Ground state of 12 particles with the inverse-cube repulsion 1/r³ on a hemisphere

12 identical classical particles lie on the part z ≥ 0 of the sphere ρ² + z² = 1 (ρ is the distance from the z axis). Each of the 66 pairs adds v = 1/r³, with r the straight-line distance. Enclose the lowest energy E₀ over all configurations.

Bounds, including the cost of any other n, are rounded outwards (lower ones down, upper ones up). Gaps come from the printed bounds.

The tangent in r² at r = 1.48 gives v ≥ 0.77117 − 0.21125r² (rounded outwards). All points lie in a ball of squared radius 1, so Σ_pairs r² ≤ 144, and E₀ ≥ 20.4. A regular 12-gon at ρ = 1 has the distances 0.518, 1, 1.414, 1.732, 1.932, 2. Unrounded, they give v = 7.21, 1.00, 0.354, 0.192, 0.139, 0.125, so E₀ ≤ 107.5.

The best of 600 numerical descents (point group C4v), with its particles grouped by place on the meridian, and with distances and energies from the unrounded positions:
particles | ρ | z | azimuths φ (°) | nearest r | Σv within
4 | 0.62 | 0.784 | 67 157 247 337 | 0.877 | 6.973
8 | 1 | 0 | 0 45 90 135 180 225 270 315 | 0.759 | 22.449
Pairs between rows add 17.858. The total, verified and rounded up, gives E₀ ≤ 47.280.

Let K(x, x′) = Σ_m K_m(s, s′) cos m(φ − φ′), s being the place on the meridian. If each K_m is a positive semidefinite form in a few functions of s, then Σ_ij K, with i = j included, is a sum of squares. Subtracting it and sharing the one-body terms among the pairs gives E₀ ≥ 66 min [v − 2K(x, x′) + W(x) + W(x′)] with W = −K(x, x)/11. With functions adapted to the trial configuration above, a semidefinite program picks K at sampled positions, and the minimum is then bounded rigorously on small cells that cover all positions. Its dual, the relaxed optimum, is a pair distribution that no configuration need have. The table gives its (uncertified) particle count and mean z in zones cut midway between the rows above. Gaps are relative to 12a|v′(a)| = 82.3, with a = 0.759 the median nearest distance.
functions for m = 0, 1, … | relaxed optimum | lower bound | gap | seconds
3 2 1 | 2.3 at 0.77, 9.7 at 0.02 | 31.2 | 20% | 4.3
4 2 2 1 1 | 3.67 at 0.8, 8.33 at 0.01 | 41.75 | 6.7% | 4.4
5 4 3 2 2 1 1 | 4.27 at 0.77, 7.73 at ≈0 | 46.547 | 0.89% | 5.0
7 5 5 4 4 3 2 2 1 1 | 4.37 at 0.76, 7.63 at ≈0 | 47.025 | 0.31% | 7.1
9 7 7 6 6 5 5 4 4 3 2 2 1 1 | 4.31 at 0.77, 7.69 at ≈0 | 47.102 | 0.22% | 7.1

A harmonic costs nothing on a thin ring where its own sum vanishes. On the trial's largest row, the unrounded angles give Σ_ij cos m(φ − φ′) = 0, 0, 0, 0.01, 0, 0, 0, 63.95, 0, 0, 0, 0.12, 0 for m = 1 to 13. Of the best kernel's gap of 0.178 (with shares from unrounded values), 61% is the trial's Σ_ij K, led by m = 0 (49%), m = 4 (8%) and m = 8 (4%). Passing from sampled positions to whole cells loses 6%, and the rest is pairs above the minimum.

The number n of particles with z > cos(23π/64) ≈ 0.428 is 4 in the trial and 4.31 in the best kernel's relaxed optimum. Once n is fixed, pairs with two, one or no particles there can have separate minima. For n = 4 a new kernel gives 6 × 0.247701 + 32 × 0.748487 + 28 × 0.779621 ≥ 47.267. One more kernel is made for n = 0 to 3 together and one for n = 5 to 12 together (21 s in all), and each n takes the best bound from any kernel, the earlier ones included:
n | E, at least
0 to 1 | 53.484
2 | 51.916
3 | 49.763
4 | 47.267
5 | 47.680
6 | 49.010
7 to 12 | 50.112
Every ground state thus has n = 4, and any other n costs at least 0.4 more. In all, 47.267 ≤ E₀ ≤ 47.280, a gap of 0.016% against the tangent's 33%.